Heat-bath dynamics of the paths of a 4-state Markov chain

A doubly infinite sequence of the letters a, b, c, d is a stationary Markov chain, whose transition matrix is [[2,0,2,0], [2,0,0,2], [1,2,0,1], [0,1,2,1]]/4. At rate 1 each site is redrawn given all the others. Bound the generator's gap Δ in equilibrium.

All bounds are rounded outwards (lower ones down, upper ones up). The percentage width comes from the printed bounds, as does the percentage after “at least”, which is rounded down.

Minus the generator is H = Σhᵢ, with projectors hᵢ = 1 − (conditional average over site i). In each context, with a dot for that site, the odds of a:b:c:d are
2:0:1:0 in a·a
1:0:0:1 in b·c c·c
1:2:0:0 in c·a
0:4:0:1 in c·d
0:1:1:0 in d·a
0:0:4:1 in d·b
0:2:2:1 in d·d
Elsewhere its value is forced.
The moves connect all fillings of 5 or more sites, so only constants are invariant.

Path coupling gives Δ ≥ κ if a one-site difference between two copies always heals faster, by κ, than it spreads. The same update rule extends to forbidden configurations, so the copies may pass through those. The difference heals at rate 1, and spreads at the total variation by which it shifts a neighbour's law. When the site beyond is a, b, c, d, that is:
difference | left | right | worst total
a/b | 2/3, 1, 1, 1/2 | 1/3, 1, 1/2, 1 | 2
a/c | 1/3, 1/2, 2/3, 1 | 2/3, 1, 1/2, 1 | 2
a/d | 2/3, 1, 1/3, 1/5 | 2/3, 1/5, 1, 3/5 | 2
b/c | 1, 1/2, 1/2, 4/5 | 2/3, 0, 0, 4/5 | 9/5
b/d | 0, 0, 4/5, 2/5 | 1, 4/5, 1/2, 4/5 | 9/5
c/d | 1, 1/2, 4/5, 4/5 | 1/2, 4/5, 1/2, 2/5 | 9/5
So κ = 1 − 2 = −1, which fails.

H² is H plus anticommutators, and only nearby ones can be negative. They obey {hᵢ,hⱼ} ≥ −c(hᵢ + hⱼ), with c the largest canonical correlation below 1 between the two sites, given the rest. The leading cases, one for each nonzero value:
context | joint weights | c²
a··a | [[2,0,1,0], [0,0,0,0], [1,2,0,0], [0,0,0,0]] | 5/9
a··c | [[2,0,0,0], [0,0,0,0], [1,0,0,1], [0,0,0,0]] | 2²/(2·2·3·1) = 1/3
b··a | [[2,0,1,0], [0,0,0,0], [0,0,0,0], [0,1,1,0]] | 7/12
b··d | [[0,0,2,0], [0,0,0,0], [0,0,0,0], [0,2,2,1]] | 3/10
c··a | [[2,0,1,0], [4,0,0,0], [0,0,0,0], [0,1,1,0]] | 36x² − 29x + 2 = 0, x = (29 + √553)/72
c··b | [[0,0,4,0], [0,0,0,4], [0,0,0,0], [0,0,4,1]] | 37/50
c··d | [[0,0,2,0], [0,0,0,4], [0,0,0,0], [0,2,2,1]] | 50x² − 47x + 8 = 0, x = (47 + √609)/100
d··a | [[0,0,0,0], [2,0,0,0], [2,4,0,0], [0,1,1,0]] | 15x² − 12x + 2 = 0, x = (6 + √6)/15
d··b | [[0,0,0,0], [0,0,0,2], [0,0,0,2], [0,0,4,1]] | 16/25
d··d | [[0,0,0,0], [0,0,0,2], [0,8,0,2], [0,2,2,1]] | 8/25
So c ≤ 0.861: H² ≥ (1 − 2c)H has coefficient −0.722 and fails.

The transfer matrix on a, b, c, d is [[2,0,2,0], [2,0,0,2], [1,2,0,1], [0,1,2,1]]/4. From (x − 1)(32x³ + 8x² − 3) = 0 its top eigenvalue is 1, with left vector (12, 7, 10, 8) and right (1, 1, 1, 1). So P(aa) = 6/37, P(ac) = 6/37, P(ba) = 7/74, P(bd) = 7/74, P(ca) = 5/74, P(cb) = 5/37, P(cd) = 5/74, P(db) = 2/37, P(dc) = 4/37, P(dd) = 2/37.

Upper bounds. A test function Σₓe^(ikx)uₓ gives Δ ≤ f/S, its Dirichlet form over its variance, per site. Below, [w] is 1 where the string w occurs and 0 elsewhere. For u = [a] − [d] at k = 0, f sums probability × rate × |change|² over one direction of each move that contributes: a(c→a)a 3/74 × 2/3 × 1; b(d→a)c 7/148 × 1/2 × 4; c(b→a)a 5/74 × 1/3 × 1; c(d→a)c 5/148 × 1/2 × 4; c(d→b)d 5/296 × 4/5 × 1; d(d→b)d 1/74 × 2/5 × 1; d(d→c)b 1/74 × 4/5 × 1; d(d→c)d 1/74 × 2/5 × 1. S is the Fourier sum of the covariances at all distances. The best few distinct bounds from each length of string, with k the best multiple of π/2 or π/3 for each u:
u | mean | covariance at distance 0, 1, … | k | S | f | Δ ≤
[a] | 12/37 | 300/1369, 78/1369, 45/2738 | 0 | 0.406 | 10/111 | 0.222
[c] | 10/37 | 270/1369, −100/1369, −15/2738 | 2π/3 | 0.328 | 5/74 | 0.206
[a] − [d] | 4/37 | 724/1369, 280/1369, 227/2738 | 0 | 1.20 | 137/555 | 0.206
[b] − [c] | −3/37 | 620/1369, −194/1369, −147/5476 | 2π/3 | 0.751 | 101/555 | 0.243
[ac] | 6/37 | 186/1369, −36/1369, −33/5476 | 2π/3 | 0.1805 | 5/74 | 0.375
[cb] | 5/37 | 160/1369, −25/1369, −25/1369 | 2π/3 | 0.194 | 26/555 | 0.242
Optimizing u on 2, 3, 4, 5 sites (6, 15, 38, 95 parameters, 0.06 s) gives Δ ≤ 0.0995, 0.0757, 0.0704, 0.0683 at k = 35π/48, 35π/48, 3π/4, 3π/4.

Lower bounds. Let εₘ be the least nonzero level of m consecutive terms with the worst fixed boundary. Terms more than 1 apart commute, so their products are ≥ 0, and ‖h‖ ≤ 1. Squaring the block and adding its translates, as Knabe did, then gives Δ ≥ (mεₘ − 1)/(m − 1), which no length below makes positive. A semidefinite program also finds a γ for which H² − γH splits into positive m-term pieces and positive distant products, so Δ ≥ γ.
m | largest matrix | εₘ ≥ | that boundary | unknowns in the program | γ | seconds
2 | 6 | 0.1397 | c…b | 10 | fails (≈ −0.48) | 0.03
3 | 15 | 0.0663 | c…c | 98 | fails (≈ −0.088) | 0.08
4 | 37 | 0.0207 | a…d | 728 | 0.00190 | 0.4
5 | 92 | 0.0237 | b…d | 5016 | 0.0514 | 25
6 | 231 | 0.0319 | a…d | – | not run | 0.2

So 0.0514 ≤ Δ ≤ 0.0683, a width of 25% of the upper bound. The level ε₆ ≤ 0.0320, with 2, 13, 28, 33, 20, 4% of its energy on successive terms, lies at least 37% below Δ: the ends put it inside the bulk gap.